O(3) quantum rotors on the body-centred cubic lattice

Each site of the infinite body-centred cubic lattice has a unit vector n with 3 components, whose squared angular momentum L² has levels l(l + 1). A site has 8 neighbours.
H = ½ Σ L_i² − (1/3) Σ_⟨ij⟩ n_i·n_j.
Bound the ground-state energy per site, e.

Bounds are rounded outwards (lower ones down, upper ones up). Gaps come from the printed bounds.

Write the coupling as −(4/3)n·γn, where the matrix γ has 1/8 on bonds. Then −1 ≤ γ ≤ 1, and dropping L² gives e ≥ −4/3. Next give each bond the share |γ_ij| of its ends' kinetic energy. Its ground state is rotation invariant, and there it is |γ_ij| times the pendulum L² − (8/3) cos θ, with cos θ = n_i·n_j, which is tridiagonal on the zonal harmonics C_l, since cos θ C_l = ((l + 1)C_(l+1) + l C_(l−1))/(2l + 1). Its off-diagonal entries are negative, so putting any positive numbers in place of the C_l bounds it by the least ratio of a row's value to its C_l. Successive ratios C_l/C_(l−1) = 0.339, 0.159, 0.101, 1, 1, … give at least −0.9048. The shares add up to ½ per site, so e ≥ −0.453.

Completing a square gives L_i² ≥ div F_i − F_i² for any tangent field F_i. For a matrix B = b(γ), let F_i be the part of (Bn)_i tangent to the sphere, and s = n_i·(Bn)_i. Then L_i² ≥ 2(B_ii − s) + s² − (Bn)_i², and s² − 2s ≥ −1. What is left of H is a quadratic form in unit vectors, which its extreme eigenvalue bounds, so
e ≥ tr b − 1/2 − ½ max(b² + (8/3)γ),
with the trace taken per site and the maximum over −1 ≤ γ ≤ 1. Closed walks give tr γ² = 8/8² = 1/8, tr γ⁴ = 216/8⁴ and tr γ⁶ = 8000/8⁶, while tr γ = tr γ³ = tr γ⁵ = 0.
b = 1.513 − 0.881γ has tr b = 1.513 and b² + (8/3)γ = 2.289169 + (1141/1500000)γ + 0.776161γ² ≤ 3.0661, so e ≥ −0.521.
b = 1.643 − 0.894γ − 0.524γ² has tr b = 1.5775 and b² + (8/3)γ = 2.699449 − (203263/750000)γ − 0.922628γ² + 0.936912γ³ + 0.274576γ⁴ ≤ 2.7173, so e ≥ −0.282.
b = 1.639 − 0.812γ − 0.412γ² − 0.274γ³ has tr b = 1.5875 and b² + (8/3)γ = 2.686321 + (1849/375000)γ − 0.691192γ² − 0.229084γ³ + 0.61472γ⁴ + 0.225776γ⁵ + 0.075076γ⁶ ≤ 2.6866, so e ≥ −0.256.
The spherical model's b = √(8/3 − (8/3)γ) has tr b ≥ 1.6019 by Gauss quadrature, so e ≥ −0.232, which is the spin-wave energy less 1/2.

From above, independent rotors with |ψ|² = exp(κ cos θ) have ⟨cos θ⟩ = m(κ) = coth κ − 1/κ and energy ¼κm − (4/3)m². At κ = 2.3, m = 0.5855 and e ≤ −0.120. The bound from a Jastrow state, |ψ|² = exp(−0.77 × potential energy), is only −0.056.

The table collects the lower bounds, by the degree of b. Gaps to −0.120 are relative to the best trial state's |e|, 0.120.
method | e ≥ | gap | seconds
single bonds | −0.453 | 278% | –
degree 1 | −0.521 | 334% | 0.005
degree 2 | −0.282 | 135% | 0.009
degree 3 | −0.256 | 113% | 0.01
degree 5 | −0.239 | 99% | 0.02
degree 8 | −0.233 | 94% | 0.05
square root | −0.232 | 93% | 0.1
So −0.232 ≤ e ≤ −0.120. Second-order perturbation theory gives −(4 × 1/9)/6 ≈ −0.074, above a trial state. Spin waves give −4/3 + 1.602 ≈ 0.27, above a trial state.

With the coupling scaled, and the better lower bound's gap relative to the size of the upper bound:
factor | e ≥ (bonds) | e ≥ (square root) | e ≤ | state | gap
1/8 | −0.00921 | −0.00175 | −0.00114 | Jastrow | 54%
1/4 | −0.03641 | −0.00715 | −0.00450 | Jastrow | 59%
1/2 | −0.1354 | −0.0340 | −0.0167 | Jastrow | 104%
2 | −1.299 | −0.902 | −0.752 | product | 20%
4 | −3.286 | −2.630 | −2.453 | product | 7.2%
16 | −16.976 | −15.426 | −15.177 | product | 1.6%